Finite-size gap criteria for a 5-state chain with a matrix-product ground state

On an infinite chain with the states |0⟩, |1⟩, |2⟩, |3⟩, |4⟩, Ω has amplitudes ⋯A(s₁)A(s₂)⋯, where
A(0) = [[0,1,0], [1,0,−1], [0,1,0]]
A(1) = [[1,0,−1], [0,−1,0], [0,0,1]]
A(2) = [[1,0,−1], [0,−1,0], [1,0,−1]]
A(3) = [[0,0,0], [1,0,−1], [0,−1,0]]
A(4) = [[0,0,1], [0,1,0], [−1,0,1]]
In H = Σhᵢ, each h projects 2 adjacent sites on the kernel of their density matrix in Ω. Bound the bulk gap Δ.

All bounds are rounded outwards (lower ones down, upper ones up).

The entries of A(s₁)A(s₂) give the 2-site states that occur in Ω:
(1,1): |00⟩ + |03⟩ + |11⟩ + |14⟩ + |21⟩ + |24⟩ + |42⟩ − |44⟩
(1,2): −|01⟩ − |02⟩ + |04⟩ + |13⟩ + |23⟩ + |40⟩ − |43⟩
(1,3): −|00⟩ − |03⟩ − 2|11⟩ − 2|21⟩ + |41⟩ − |42⟩ + |44⟩
(2,1): |01⟩ + |04⟩ − |10⟩ − |13⟩ − |20⟩ − |23⟩ + |31⟩ + |34⟩ + |40⟩ + |43⟩
(2,2): |03⟩ + |11⟩ + |12⟩ − |14⟩ + |21⟩ + |22⟩ − |24⟩ + |33⟩ − |41⟩ − |42⟩ + |44⟩
(2,3): −2|01⟩ + |10⟩ + |13⟩ + |20⟩ + |23⟩ − 2|31⟩ − |40⟩ − |43⟩
(3,1): |00⟩ + |03⟩ + |12⟩ − |14⟩ + |21⟩ + |24⟩ − |30⟩ − |33⟩ − |41⟩ − |44⟩
(3,2): −|01⟩ − |02⟩ + |04⟩ + |10⟩ − |13⟩ + |23⟩ + |31⟩ + |32⟩ − |34⟩ − |43⟩
(3,3): −|00⟩ − |03⟩ + |11⟩ − |12⟩ + |14⟩ − 2|21⟩ + |30⟩ + |33⟩ + 2|41⟩
They span 9 of 25 dimensions. Products of length 2 span all 3×3 matrices and 3 sites have exactly 9 zero-energy states. So on any longer stretch those differ only by their end indices, and Ω is the infinite chain's only one. The range of h is the orthogonal complement, spanned by these vectors:
|00⟩ − |03⟩ + |22⟩; |00⟩ − |12⟩ − |42⟩; |12⟩ − |22⟩ + |30⟩; |22⟩ + |30⟩ − |33⟩; |00⟩ − |24⟩ − |30⟩ + |41⟩; |03⟩ − |12⟩ − |21⟩ − |41⟩; |14⟩ − |24⟩ − |30⟩ − |42⟩ − |44⟩; |03⟩ − |11⟩ − |12⟩ − |14⟩ + |30⟩ + |33⟩ − |44⟩
|23⟩ + |43⟩; |02⟩ + |10⟩ + |40⟩; |02⟩ − |20⟩ + |23⟩; |10⟩ − |20⟩ − |32⟩; |01⟩ − |02⟩ − |31⟩ + |32⟩; |01⟩ + |10⟩ + |23⟩ + |34⟩; |02⟩ + |04⟩ − |32⟩ − |34⟩; |01⟩ − |02⟩ − |13⟩ + |23⟩ − |31⟩ − |32⟩

H² is H plus anticommutators, and only those of overlapping terms can be negative. Projectors obey {h₁,h₂} ≥ −c(h₁ + h₂), where c² is the largest eigenvalue x < 1 of h₁h₂. Its distinct blocks with such an x above 0:
On the 62 states connected to |000⟩ h₁ and h₂ have ranks 40 and 40; x = 0.8295
On the 63 states connected to |001⟩ h₁ and h₂ have ranks 40 and 40; x = 0.8763
So c ≤ 0.937: H² ≥ (1 − 2c)H has coefficient −0.874 and fails.

Finite-size criteria. Let εₘ be the least nonzero level of m consecutive terms. Here ε₃ ≥ 0.0798, so for weights wⱼ the translates of (Σwⱼhⱼ)² sum to at least ε₃(Σwⱼ)²H/3, by Cauchy–Schwarz. That sum counts the products of terms n apart with weight qₙ = Σwⱼwⱼ₊ₙ. Compared with q₁H², it lacks only products of commuting terms, which are ≥ 0, and h² = h bounds its excess.
Knabe's flat weights: w = (1, 1, 1), q = (3, 2, 1), so 2H² + H ≥ (3²/3)·0.0798H, which is empty unless ε₃ > 1/3.
Gosset and Mozgunov's j(m + 1 − j): w = (3, 4, 3), q = (34, 24, 9), so 24H² + 10H ≥ (10²/3)·0.0798H, which is empty unless ε₃ > 3/10.

The transfer map E(X) = ΣA(s)XA(s)ᵀ is [[2,−2,1,−2,3], [1,0,1,−2,1], [2,−2,3,−2,2], [1,−2,1,0,1], [2,−2,2,−2,3]] on X₁₁,X₁₃,X₂₂,X₃₁,X₃₃ and [[−2,1,−1,3], [1,−2,3,−1], [0,−2,1,0], [−2,0,0,1]] on X₁₂,X₂₁,X₂₃,X₃₂. From x²(x − 1)(x − 2)(x − 5)(x² + 2x + 5)(x² + 3) = 0 its top eigenvalue is λ = 5, with left eigenvector L = [[2,0,−2], [0,2,0], [−2,0,3]] and right R = [[4,0,2], [0,5,0], [2,0,5]]. The next in modulus is 2.236e^(±0.65πi), so the correlation length is 1.24.

One site has density matrix [[15,0,0,5,0], [0,47,7,0,−7], [0,7,15,0,−15], [5,0,0,25,0], [0,−7,−15,0,23]]/125. A single mode Σₓe^(ikx)(Oₓ − ⟨O⟩)Ω is orthogonal to Ω, so Δ is at most its energy f/S, where f and S are the Fourier sums over all x of ⟨O₀†HOₓ⟩ and of the connected Cₓ = ⟨O₀†Oₓ⟩. Cₓ and S come from unrounded values. The 9 best distinct bounds from the |s⟩⟨t|, with k the best multiple of π/2 or π/3 for each O:
O | ⟨O⟩ | C₀, C₁, C₂ | f | k | S | Δ ≤
|1⟩⟨0| | 0 | 3/25, −21/625, 17/3125 | 0.0867 − 0.0160 cos k | π | 33/175 | 0.545
|1⟩⟨2| | 7/125 | 0.117, 0.0257, 0.00838 | 0.0944 + 0.00664 cos k | 0 | 358/1875 | 0.530
|1⟩⟨3| | 0 | 1/5, −41/625, 43/3125 | 0.132 − 0.0114 cos k | π | 58/175 | 0.433
|1⟩⟨4| | −7/125 | 0.181, 0.0481, 0.0269 | 0.1365 + (52/3495) cos k | 0 | 134/375 | 0.424
|3⟩⟨0| | 1/25 | 74/625, −6/625, −6/625 | 0.1153 − 0.02620 cos k | π/3 | 536/4375 | 0.835
|3⟩⟨2| | 0 | 3/25, 1/125, −4/625 | 0.112 + 0.0153 cos k | π/2 | 921/6875 | 0.837
|3⟩⟨4| | 0 | 23/125, 9/625, −44/3125 | 0.183 + 0.0236 cos k | π/2 | 0.216 | 0.848
|4⟩⟨1| | −7/125 | 0.373, 0.0481, 0.0269 | 0.367 + 0.0221 cos k | 0 | 206/375 | 0.709
|4⟩⟨3| | 0 | 1/5, 9/625, −44/3125 | 0.2044 + 0.03860 cos k | π/2 | 0.2318 | 0.882
Optimizing a plane wave of one tensor B that replaces the A's on 1, 2, 3 sites (36, 180, 900 parameters, 7 s) gives Δ ≤ 0.120, 0.105, 0.103 at k = 31π/48.

The lower bounds from each length follow, but no length makes a finite-size criterion positive. A semidefinite program also looks for a γ for which H² − γH splits into positive m-term pieces and positive distant products, so Δ ≥ γ.
m | largest matrix | εₘ ≥ | unknowns in the program | γ | seconds
2 | 63 | 0.0638 | 72 | fails (≈ −0.41) | 0.05
3 | 313 | 0.0798 | – | not run | 0.07

So Δ ≤ 0.103, and none of these lower bounds is positive.